Choosing moments to bound the energy of a nine-site piece of the triangular lattice in the Hubbard model

The sites, with one orbital each, lie on a triangular grid:

   1
 2   3   4   5
       6   7   8
     9

The 13 nearest-neighbour bonds are 1–2–3–4–5, 6–7–8, 1–3, 3–6, 4–6, 4–7, 5–7, 5–8 and 6–9. The Hamiltonian is H = −t Σ hᵢⱼ + U Σ nᵢ↑nᵢ↓, where hᵢⱼ = Σσ (c†ᵢσ cⱼσ + h.c.) hops along a bond. Here t = 1 and U = 6, so energies are in units of t.

E₀ is the lowest energy of this finite lattice model with nine electrons. Which of nine families of constraints raise a lower bound on it most cheaply?

Bounds are rounded outwards (lower ones down, upper ones up), and in the table of candidates, shares between 1.5% and 2% are rounded down. Unless stated otherwise, gaps and percentages come from the printed numbers.

The one-electron levels are −3.330, −2.020, −1.033, −0.115, 0.700, 1 (twice), 1.753 and 2.045, so nine free electrons leave an open shell, with one in the orbital at 0.700, at a total of −12.30. With the interaction, the best determinant found gives E₀ ≤ −3.224, and a Lanczos vector of spin 1/2 over 15,876 determinants gives E₀ ≤ −4.111. Their difference, 0.887, serves as the correlation energy.

A ground state chosen with total Sᶻ = ½ makes the matrix ⟨A†B⟩ positive semidefinite for A, B in any list of operators, and has ⟨A†(Σnᵢ − 9)⟩ = ⟨A†(Sᶻ − ½)⟩ = 0, so the least ⟨H⟩ under these conditions is a lower bound. The first list has 1, cᵢσ, nᵢ, nᵢ↑nᵢ↓, cᵢ↑cᵢ↓, the spins Sᵢ and their adjoints. Averaging over the symmetry (1↔2) leaves 398 unknown moments, and the bound is −11.862. No state has the optimal moments found. They make site 6 empty, single and double with probabilities p₀ = 0.000, p₁ = 1.000 and p₂ = 0.000, for which Cauchy–Schwarz limits √(⟨h₃₆⟩² + ⟨h₄₆⟩² + ⟨h₆₇⟩² + ⟨h₆₉⟩²) to √(8p₁)(√p₀ + √p₂) = 0.00, yet they have √(0.641² + 0.594² + 0.831² + 1.474²) = 1.90.

At site 5 the equations of motion are
  [c₅↑, H] = −c₄↑ − c₇↑ − c₈↑ + 6n₅↓c₅↑,
  [n₅↓c₅↑, H] = 6n₅↓c₅↑ − (n₅↓c₄↑ − S⁻₅c₄↓ + c†₄↓c₅↑c₅↓) − (n₅↓c₇↑ − S⁻₅c₇↓ + c†₇↓c₅↑c₅↓) − (n₅↓c₈↑ − S⁻₅c₈↓ + c†₈↓c₅↑c₅↓).
They suggest some of these nine candidates, each taken together with adjoints, spin-rotated images and i ↔ j:
- Hubbard operators: nᵢ↓cᵢ↑ on the 9 sites
- bond hops: c†ᵢσ cⱼσ′ on the 13 bonds
- spin-dressed electrons: Sᶻᵢcⱼ↑ + S⁻ᵢcⱼ↓ on the 13 bonds
- charge-dressed electrons: nᵢcⱼ↑ on the 13 bonds
- electron triples: cᵢ↑cᵢ↓cⱼ↑ on the 13 bonds
- distant spin dressings: Sᶻᵢcₖ↑ + S⁻ᵢcₖ↓ on the 12 pairs i, k two bonds apart
- distant charge dressings: nᵢcₖ↑ on the 12 pairs i, k two bonds apart
- two-site density matrices: ρ ⪰ 0 on the 13 bonds
- stationarity conditions: ⟨[H, A†B]⟩ = 0, true of any eigenstate, for A and B of the form cᵢ↑ or nᵢ↓cᵢ↑

Each round tries every candidate left. The table gives the share of the remaining gap that it closes, and in brackets the moments that it adds. Of those that close at least 2% and a third of the round's largest share, the best per added moment is kept. A row ends when its family is kept, and too large means over 3500 moments. Nothing tried in round 5 reaches 2%, so we stop there. Figures for sets whose bounds aren't printed use unrounded values.

candidate | round 1 | round 2 | round 3 | round 4 | round 5
Hubbard operators | 78% (172) | 64% (102)
bond hops | 80% (1164) | 67% (1118) | 23% (1118) | 6% (932) | too large
spin-dressed electrons | <0.1% (846) | 24% (776) | 64% (1031)
charge-dressed electrons | 61% (773) | 34% (703) | 13% (931) | 12% (1503) | too large
electron triples | 0% (675) | 8% (627) | 2% (627) | 1% (573) | too large
distant spin dressings | 0% (700) | 13% (700) | 10% (882) | 32% (1632)
distant charge dressings | 9% (650) | 5% (650) | 1% (826) | 1.9% (1561) | too large
two-site density matrices | 45% (70)
stationarity conditions | 0% (226) | 1.5% (204) | 1% (166) | 1% (166) | 1% (166)

round | added | moments | largest block | seconds for the kept set | E₀ ≥ | gap/correlation energy
1 | two-site density matrices | 468 | 23 | 0.3 | −8.370 | 480%
2 | Hubbard operators | 570 | 23 | 0.4 | −5.643 | 173%
3 | spin-dressed electrons | 1601 | 39 | 2.4 | −4.663 | 62%
4 | distant spin dressings | 3233 | 59 | 11 | −4.486 | 42%

The spin-dressed electrons work together with the two-site density matrices: they raise the bound by under 0.001 in round 1, but by 1.041 in round 2. Once the Hubbard operators are in, the gain from bond hops falls from 2.844 to 0.347. Leaving one family out of the final set multiplies its gap by 1.01 (two-site density matrices), 8.1 (Hubbard operators), 3.7 (spin-dressed electrons) and 1.47 (distant spin dressings).

Here are some uncertified moments of the optima found, beside the symmetry-averaged trial state's. Some spin correlations are left out.

moment | round 1 | round 2 | round 4 | trial state
⟨n₁⟩ | 1.002 | 0.999 | 0.991 | 0.974
⟨n₃⟩ | 0.997 | 0.998 | 0.993 | 0.994
⟨n₄⟩ | 0.997 | 0.997 | 0.995 | 0.997
⟨n₅⟩ | 1.002 | 0.996 | 1.008 | 1.026
⟨n₆⟩ | 0.998 | 1.008 | 1.011 | 1.030
⟨n₇⟩ | 0.997 | 0.991 | 1.001 | 1.014
⟨n₈⟩ | 1.001 | 1.010 | 0.999 | 0.973
⟨n₁↑n₁↓⟩ | 0.057 | 0.050 | 0.051 | 0.045
⟨n₃↑n₃↓⟩ | 0.055 | 0.075 | 0.081 | 0.073
⟨n₄↑n₄↓⟩ | 0.049 | 0.074 | 0.081 | 0.076
⟨n₅↑n₅↓⟩ | 0.052 | 0.061 | 0.069 | 0.068
⟨n₆↑n₆↓⟩ | 0.048 | 0.097 | 0.093 | 0.095
⟨n₇↑n₇↓⟩ | 0.049 | 0.068 | 0.077 | 0.069
⟨n₈↑n₈↓⟩ | 0.051 | 0.049 | 0.053 | 0.043
⟨h₁₂⟩ | 0.887 | 0.834 | 0.874 | 1.114
⟨h₁₃⟩ | 0.807 | 0.636 | 0.530 | 0.344
⟨h₃₄⟩ | 0.997 | 0.740 | 0.766 | 0.809
⟨h₃₆⟩ | 0.863 | 0.691 | 0.551 | 0.540
⟨h₄₅⟩ | 1.121 | 0.743 | 0.712 | 0.650
⟨h₄₆⟩ | 0.563 | 0.609 | 0.425 | 0.206
⟨h₄₇⟩ | 0.660 | 0.516 | 0.424 | 0.488
⟨S₁·S₂⟩ | – | – | −0.465 | −0.639
⟨S₁·S₃⟩ | – | – | −0.156 | −0.007
⟨S₃·S₄⟩ | – | – | −0.274 | −0.373
⟨S₃·S₆⟩ | – | – | −0.121 | −0.182
⟨S₄·S₅⟩ | – | – | −0.287 | −0.321
⟨S₄·S₆⟩ | – | – | −0.014 | 0.076

With the multipliers checked in interval arithmetic, the families kept give −4.486 ≤ E₀ ≤ −4.111. For other values of U, here is the bracket with the first list and Hubbard operators, and the share of it that one more family closes.

U | −8 | −2 | 1 | 2 | 4 | 8 | 16
E₀ ≤ | −37.635 | −17.473 | −10.130 | −8.291 | −5.630 | −3.218 | −1.700
E₀ ≥ | −39.278 | −17.976 | −10.336 | −9.008 | −7.131 | −4.881 | −2.869
bond hops | 10% | 27% | 35% | 34% | 26% | 25% | 24%
spin-dressed electrons | 15% | 33% | 77% | 73% | 65% | 72% | 80%
charge-dressed electrons | 33% | 44% | 46% | 27% | 18% | 16% | 14%
electron triples | 0% | 0% | 0% | 0% | 0% | 0% | 0%
distant spin dressings | 7% | 9% | 20% | 13% | 9% | 8% | 6%
distant charge dressings | 12% | 11% | 10% | 3% | 1% | 1% | 0.1%
two-site density matrices | 17% | 13% | 13% | 13% | 11% | 11% | 12%
stationarity conditions | 1% | 1% | 4% | 0.4% | 0.2% | 0.4% | 1%